The Hartree–Fock weight in SiSe, from energy moments

SiSe has a bond of 2.07 Å, with z pointing from Si to Se. Ĥ is the Coulomb Hamiltonian of 10 electrons (38 more are frozen) in 8 orbitals: 10σ² 11σ² 12σ² 5π⁴ of Hartree–Fock (RHF) in cc-pVTZ, and the 3 virtual combinations closest to the STO-3G space. Its rounded integrals define a finite-basis problem, not the continuum one. Energies are in mEh, with totals counted from E(RHF) = −2688.847 Eh. The Fock levels are 10σ −897 (79% on Se), 11σ −567 (59% on Si), 12σ −376 (58% on Si), 5π −364 (80% on Se), 6π 122 (80% on Si) and 13σ 395 (62% on Si). Percentages are uncertified weights of orbitals on atoms and, below, of vectors in excitations i → a of the RHF determinant (only the largest are listed).

ψ is the lowest of 328 ¹A₁ states (in C₂v), with energy E₀. Bound w = |⟨Φ|ψ⟩|², for the RHF determinant Φ, from its Lanczos coefficients a_k (diagonal) and b_k, which encode its energy moments, and a sharp floor under the second level. Bounds are rounded outwards. Widths are taken from the printed bounds; other table entries, intermediate steps and diagnostics use unrounded values.

As exceptions, (V/D)², the share of the variance and the share of the slack come from the printed numbers.

The second ¹A₁ level (90% 5π → 6π), rounded down, is β = 158. A verified Cholesky factorization of Ĥ − β plus a rank-one term proves that only ψ lies below it (this step needs the whole matrix, and is not timed below). So w is Φ's whole weight below 158. These are the heaviest excitations in ψ, each with the norm V and mean energy D of its part of ĤΦ, and the first-order weight (V/D)² (all uncertified):
excitation | coupling V | energy D | (V/D)² | weight in ψ
5π² → 6π² | 121 | 828 | 0.021 | 0.023
12σ 5π → 6π 13σ | 118 | 948 | 0.015 | 0.011
11σ² → 6π² | 81 | 906 | 0.0080 | 0.0069
5π → 6π | 0 | – | 0 | 0.0054
11σ 12σ → 6π² | 50 | 799 | 0.0039 | 0.0049

Their V² make up 65% of the variance, b₁² = 240.56². With a₁ = 0, Cantelli's inequality gives w ≥ 158²/(158² + 240.56²) ≈ 0.301. Next, a₂ = 1184.97, so the Ritz values are 592.485 ∓ √(592.485² + 240.56²) = −46.97 and 1231.94. As E₀ is below the first, averaging (Ĥ − 1231.94)² in Φ gives w ≤ (240.56² + 1231.94²)/1278.91² ≈ 0.964 (Gauss). For the other side, the pivots of the Lanczos matrix minus β start from d₁ = −158, with d₂ = 1184.97 − 158 + 240.56²/158 = 1393.2. Closing the chain with a* = β + b₂²/d₂ = 158 + 606.14²/1393.2 = 421.7 makes β an eigenvalue, with the levels −99.8, 158 and 1548.4 (Gauss–Radau) and the lowest eigenvector (1, −0.4147, 0.4820). No spectrum with these moments has less weight below β (Chebyshev–Markov–Stieltjes), so w ≥ 1/(1 + 0.4147² + 0.4820²) ≈ 0.712.

Repeating this for 10 steps (2 ms to find a_k and b_k), the lowest levels also enclose E₀ (Lehmann, Ritz). The last column uses the uncertified w = 0.93388:
k | a_k | b_k | d_k | a* | E₀ ≥ | E₀ ≤ | w ≥ | w ≤ | width/(1 − w)
1 | 0 | 241 | −158 | −208 | −366.3 | 0 | 0.301 | 1 | 11
2 | 1185 | 606 | 1393 | 422 | −99.8 | −46.9 | 0.712 | 0.964 | 3.8
3 | 2158 | 1062 | 1736 | 808 | −67.4 | −53.9 | 0.862 | 0.949 | 1.3
4 | 2726 | 1374 | 1918 | 1143 | −60.3 | −55.7 | 0.908 | 0.943 | 0.53
5 | 2909 | 1523 | 1766 | 1472 | −58.5 | −56.5 | 0.922 | 0.940 | 0.27
6 | 3212 | 1557 | 1740 | 1551 | −57.75 | −56.89 | 0.9285 | 0.9373 | 0.13
7 | 3090 | 1257 | 1539 | 1185 | −57.45 | −57.10 | 0.9315 | 0.9357 | 0.064
8 | 2040 | 811 | 855 | 927 | −57.35 | −57.22 | 0.9327 | 0.9346 | 0.029
9 | 2166 | 1067 | 1239 | 1077 | −57.310 | −57.260 | 0.93331 | 0.93410 | 0.012
10 | 2769 | 1222 | 1692 | 1041 | −57.289 | −57.270 | 0.93363 | 0.93396 | 0.0050

At k = 3, 83% of the slack is in the lower bound, whose spectrum puts 0.10 at 158. The true second level has no weight, and the heaviest excited levels have 0.011 at 246 (76% 5π → 6π), 0.0071 at 649 (36% 11σ 12σ → 6π²) and 0.0094 at 812 (26% 11σ² → 6π²), uncertified. Lowering β to 50 or −14 would leave w ≥ 0.694 or 0.272. Knowing E₀ = −57.28 would give Eckart's w ≥ 158/215.28 ≈ 0.733, and Gordon's w ≤ 1/(1 + (57.28/240.56)²) ≈ 0.947, and then [0.902, 0.939] at k = 2, [0.925, 0.937] at k = 3 and [0.9307, 0.9351] at k = 4.

Varying Si–Se, with new orbitals each time:
Si–Se | b₁ | a₂ | b₂ | β | w ≥ (Cantelli) | w at k = 2 | w later | heaviest excitation
1.80 Å | 233 | 1318 | 616 | 236 | 0.505 | [0.835, 0.972] | [0.9503, 0.9533] at k = 6 | 1.9% 5π² → 6π²
2.07 Å | 241 | 1185 | 606 | 158 | 0.301 | [0.712, 0.964] | [0.9315, 0.9357] at k = 7 | 2.3% 5π² → 6π²
2.40 Å | 245 | 1034 | 600 | 81 | 0.098 | [0.471, 0.952] | [0.8957, 0.9005] at k = 9 | 2.8% 5π² → 6π²
2.80 Å | 237 | 864 | 548 | 12 | 0.002 | [0.177, 0.939] | [0.8092, 0.8137] at k = 12 | 5.5% 5π → 6π
3.30 Å | 187 | 758 | 339 | −30 | none | [0.015, 0.949] | [0.5751, 0.5778] at k = 17 | 18% 12σ 5π → 6π 13σ

So w falls at each step from 1.80 Å to 3.30 Å.